Free energy of a sixteen-vertex model on the square lattice

Each edge of the infinite square lattice is empty (0) or carries a bond (1). A vertex has Boltzmann weight 3 with no bond or two bonds at a right angle; 1 with one bond, two bonds in line, three bonds or four bonds. Bound κ = lim Z^(1/N), where Z sums these weights on a rectangle of N vertices, with the outgoing edges free. The free energy per vertex is −kT ln κ.

Bounds are rounded outwards (lower ones down, upper ones up), and the gaps between them come from the printed numbers.

Let λₙ and μₙ be the growth factors of Z per row on an open strip and on a cylinder, with rows of n vertices. Building Z column by column instead uses a matrix S that is symmetric, because the weights are mirror symmetric. Rayleigh's principle for S, with half of a strip as trial vector, gives κ^(n−m) ≥ λₙ/λₘ for even m < n, and tr Sⁿ gives κⁿ ≤ μₙ for even n (Calkin–Wilf).

Each growth factor is the top eigenvalue of a transfer matrix T, in which a row stands for the n edges that lead to the next. Rows equivalent under spatial symmetry form one class. Entry (i, j) sums the weights of all rows of class j that can follow one of class i.

With no vertices a row is one free edge, so λ₀ = 2.
Strip of 1, on 0, 1: T = [6 8; 8 4], so λ₁ = 5 + √65 ≈ 13.062.
Strip of 2, on 00, 01, 11: T = [20 48 32; 24 44 16; 32 32 8] has the characteristic factor x³ − 72x² − 1296x + 8320, so λ₂ ≈ 85.952.
Cylinder of 2, joined both ways round, on 00, 01, 11: T = [12 20 20; 10 26 8; 20 16 4] has the characteristic factor x³ − 42x² − 264x + 5088, so μ₂ ≈ 45.347.
Strip of 3, on 000, 001, 010, 011, 101, 111: T = [68 160 68 192 96 128; 80 136 96 176 48 64; 68 192 36 96 128 64; 96 176 48 88 64 32; 96 96 128 128 24 32; 128 128 64 64 32 16] maps (51, 44, 43, 38, 38, 34) to (28728, 24880, 24152, 21568, 21488, 19104), so 24152/43 ≤ λ₃ ≤ 21568/38. Numerically, λ₃ ≈ 564.70.
Cylinder of 3, on 000, 001, 011, 111: T = [40 108 156 56; 36 124 104 32; 52 104 76 16; 56 96 48 8] maps (19, 16, 14, 12) to (5344, 4508, 3908, 3368), so 3908/14 ≤ μ₃ ≤ 4508/16. Numerically, μ₃ ≈ 280.75.
Strip of 4, on 0000, 0001, 0010, 0011, 0101, 0110, 0111, 1001, 1011, 1111: T = [232 544 448 640 544 296 768 320 768 512; 272 456 592 544 520 384 704 160 384 256; 224 592 416 544 528 144 384 384 704 256; 320 544 544 592 384 192 352 192 352 128; 272 520 528 384 584 192 352 192 352 128; 296 768 288 384 384 72 192 512 512 128; 384 704 384 352 352 96 176 256 256 64; 320 320 768 384 384 512 512 80 192 128; 384 384 704 352 352 256 256 96 176 64; 512 512 512 256 256 128 128 128 128 32] maps (43, 37, 36, 32, 31, 32, 28, 32, 28, 25) to (159096, 137680, 134048, 119520, 115536, 117304, 103520, 119296, 103200, 91680), so 117304/32 ≤ λ₄ ≤ 119520/32. Numerically, λ₄ ≈ 3711.2.
Cylinder of 4, on 0000, 0001, 0011, 0101, 0111, 1111: T = [136 496 672 264 736 272; 124 536 528 252 560 128; 168 528 504 192 352 64; 132 504 384 308 352 64; 184 560 352 176 216 32; 272 512 256 128 128 16] maps (59, 50, 44, 42, 38, 34) to (110696, 93564, 82104, 78372, 71032, 63696), so 82104/44 ≤ μ₄ ≤ 110696/59. Numerically, μ₄ ≈ 1869.7.

Each eigenvalue lies between a Rayleigh quotient and the largest ratio (Tv)ᵢ/vᵢ of a positive vector (Collatz–Wielandt), and what follows uses those enclosures unrounded, or the exact values. The table skips some odd n, takes the best m, and gives the least gap so far in ln κ over the estimated entropy, Δ ≈ 1.23 per vertex.
n | m | κ ≥ | κ ≤ | gap/Δ | time
1 | 0 | 6.5311 | – | – | <0.01 s
2 | 0 | 6.5556 | 6.7341 | 2.2% | <0.01 s
3 | 2 | 6.5699 | – | 2.0% | <0.01 s
4 | 2 | 6.5709 | 6.5757 | 0.059% | <0.01 s
5 | 4 | 6.5716 | – | 0.051% | <0.01 s
6 | 4 | 6.57166 | 6.57183 | 0.0021% | <0.01 s
8 | 6 | 6.5716917 | 6.5716981 | 7.9×10⁻⁵% | <0.01 s
10 | 8 | 6.57169303 | 6.57169330 | 3.3×10⁻⁶% | 0.02 s
12 | 10 | 6.571693095 | 6.571693107 | 1.5×10⁻⁷% | 0.06 s

Parity matters here: λ₂/λ₁ = 6.5802 exceeds κ and μ₃^(1/3) = 6.548 is below κ. The trial vector may also weight the states 0, 1 along each side of the strip: (7, 6) lifts √(λ₂/λ₀) from 6.55560 to 6.57141, and (7, 6) lifts √(λ₄/λ₂) from 6.5709860 to 6.5716877.

Altogether 1.8827715002 ≤ ln κ ≤ 1.8827715021. With all weights raised to the powers 1 ∓ 0.0001, μ₁₂ gives κ ≤ 6.571262497 and κ ≤ 6.572123766. As ln κ is convex in that power, chords to κ ≥ 6.571693095 bound its slope, the mean log weight per vertex: 0.655252 ≤ ⟨ln w⟩ ≤ 0.655322. So the entropy has 1.227449 ≤ ln κ − ⟨ln w⟩ ≤ 1.227520.